Band bottom of a rectangular array of antidots with plane group pm

A particle in the infinite continuum has H = −∇²/(4π²) + V. The cell is spanned by perpendicular vectors of lengths 1 and 0.8. With centres in fractional coordinates, V = 0.8 in a square of side 0.18 (parallel to the axes) centred at (1/2, 0.45); V = 0.4 in squares of side 0.38 (parallel to the axes) centred at (1/4, 0) and (3/4, 0); and V = 0 elsewhere. Bound its least energy E₀.

Bounds are rounded outwards (lower ones down, upper ones up), and each term in a sum's upper bound is rounded up. Percentage widths come from the printed numbers.

The squares fill f = 0.18²/0.8 ≈ 0.04050 and 2×0.38²/0.8 ≈ 0.3610 of the cell. So ⟨V⟩ ≈ 0.17680, its variance is σ² ≈ 0.05242, and 0 ≤ E₀ ≤ 0.1768. Wave vectors are listed in the reciprocal basis, so exp(2πi G·r) is periodic for integers G = (h, j), and |G|² = h² + 1.5625j². The ground state is periodic, and every wave but the constant has kinetic energy t = |G|² ≥ 1. Temple's bound is ⟨V⟩ − σ²/(1 − ⟨V⟩) ≥ 0.1131. Capping all those t at 1 lowers H to 1 + V minus the projector on the constant. So E is a lower bound if 1 + V − E is positive, with harmonic mean at least 1. At E = 0.1334 that mean is 1/(0.0405/1.6666 + 0.361/1.2666 + 0.5985/0.8666) ≈ 1.00005.

The Fourier coefficients are V(G) = Σ V f F S, where F is the product of sin x/x at x = π × side × each Cartesian component of G, and S is the mean of exp(−2πi G·r) over the centres. Let w sum |V(G)|² over a set of equivalent G, so that by Parseval the w total σ². Off the constant, H ≥ t, so by the Schur complement any E below 1 with Σ w/(t − E) ≤ ⟨V⟩ − E is a lower bound. Try E = 0.1614, with F and w calculated from unrounded values:

G | count | t | F | S | w | w/(t − 0.1614) ≤
(1, 0) | 2 | 1 | 0.948, 0.779 | −1, 0 | 0.001885 | 0.00225
(0, 1) | 2 | 1.5625 | 0.919, 0.668 | −0.951 − 0.309i, 1 | 0.009460 | 0.00676
(1, 1) | 4 | 2.5625 | 0.871, 0.520 | 0.951 + 0.309i, 0 | 0.003183 | 0.00133
(2, 0) | 2 | 4 | 0.800, 0.287 | 1, −1 | 0.000479 | 0.00013
(2, 1) | 4 | 5.5625 | 0.735, 0.192 | −0.951 − 0.309i, −1 | 0.01034 | 0.00192
(0, 2) | 2 | 6.25 | 0.699, 0.052 | 0.809 + 0.588i, 1 | 0.00169 | 0.00028
(1, 2) | 4 | 7.25 | 0.662, 0.041 | −0.809 − 0.588i, 0 | 0.00184 | 0.00026
(3, 0) | 2 | 9 | 0.585, −0.119 | −1, 0 | 0.000718 | 0.00009

The remaining 0.02283, or 44% of σ², has t ≥ 10.25 and adds at most 0.00227. The total, 0.01529, is under ⟨V⟩ − E ≥ 0.01539, so E₀ ≥ 0.1614, which beats 0.1334.

Now keep all waves below t = Λ, and write [g] for a function's matrix in them. Schur's bound subtracts ([V²] − [V]²)/(Λ − E) from [V]. Capping the kinetic energy at Λ replaces [V] by [1/(Λ + V − E)]⁻¹ − Λ + E, since a positive g is at least [1/g]⁻¹. Either way, E is a lower bound if t plus that matrix has no eigenvalue below E.

waves | Λ | Ritz (upper) | Schur | capped | width/(⟨V⟩ − E₀) | time
1 | 1 | 0.177 | 0.117 | 0.133 | 347% | 26 ms
9 | 4 | 0.1673 | 0.1581 | 0.1589 | 66% | 18 ms
23 | 10.25 | 0.1650 | 0.1628 | 0.1629 | 17% | 17 ms
71 | 29 | 0.16422 | 0.16386 | 0.16387 | 2.8% | 72 ms
199 | 80.6 | 0.164129 | 0.164054 | 0.164054 | 0.59% | 0.5 s
603 | 239 | 0.164110 | 0.164095 | 0.164095 | 0.12% | 7.7 s

So 0.164095 ≤ E₀ ≤ 0.164110. The table's percentages take ⟨V⟩ − E₀ as 0.01269. From 71 waves on, the width falls about as Λ^−1.5. The Ritz state has kinetic energy 0.013, and 3.5% and 31% of its weight in the two sets of squares, which fill 4.1% and 36%.

Second-order perturbation theory has Σw/t ≈ 0.00189 + 0.00605 + 0.00124 + 0.00012 + 0.00186 + 0.00027 + 0.00025 + 0.00008, plus at most 0.00223. Its energy, in [0.1628, 0.1651], isn't placed on either side of E₀ by these bounds.

At other strengths:

V scaled by | ⟨V⟩ | capped, one wave | E₀ from 199 waves
−1 | −0.1768 | −0.2441 | [−0.18948, −0.18938]
0.25 | 0.0442 | 0.0410 | [0.04340, 0.04341]
1 | 0.1768 | 0.1334 | [0.164054, 0.164129]
4 | 0.7072 | 0.2822 | [0.51555, 0.51642]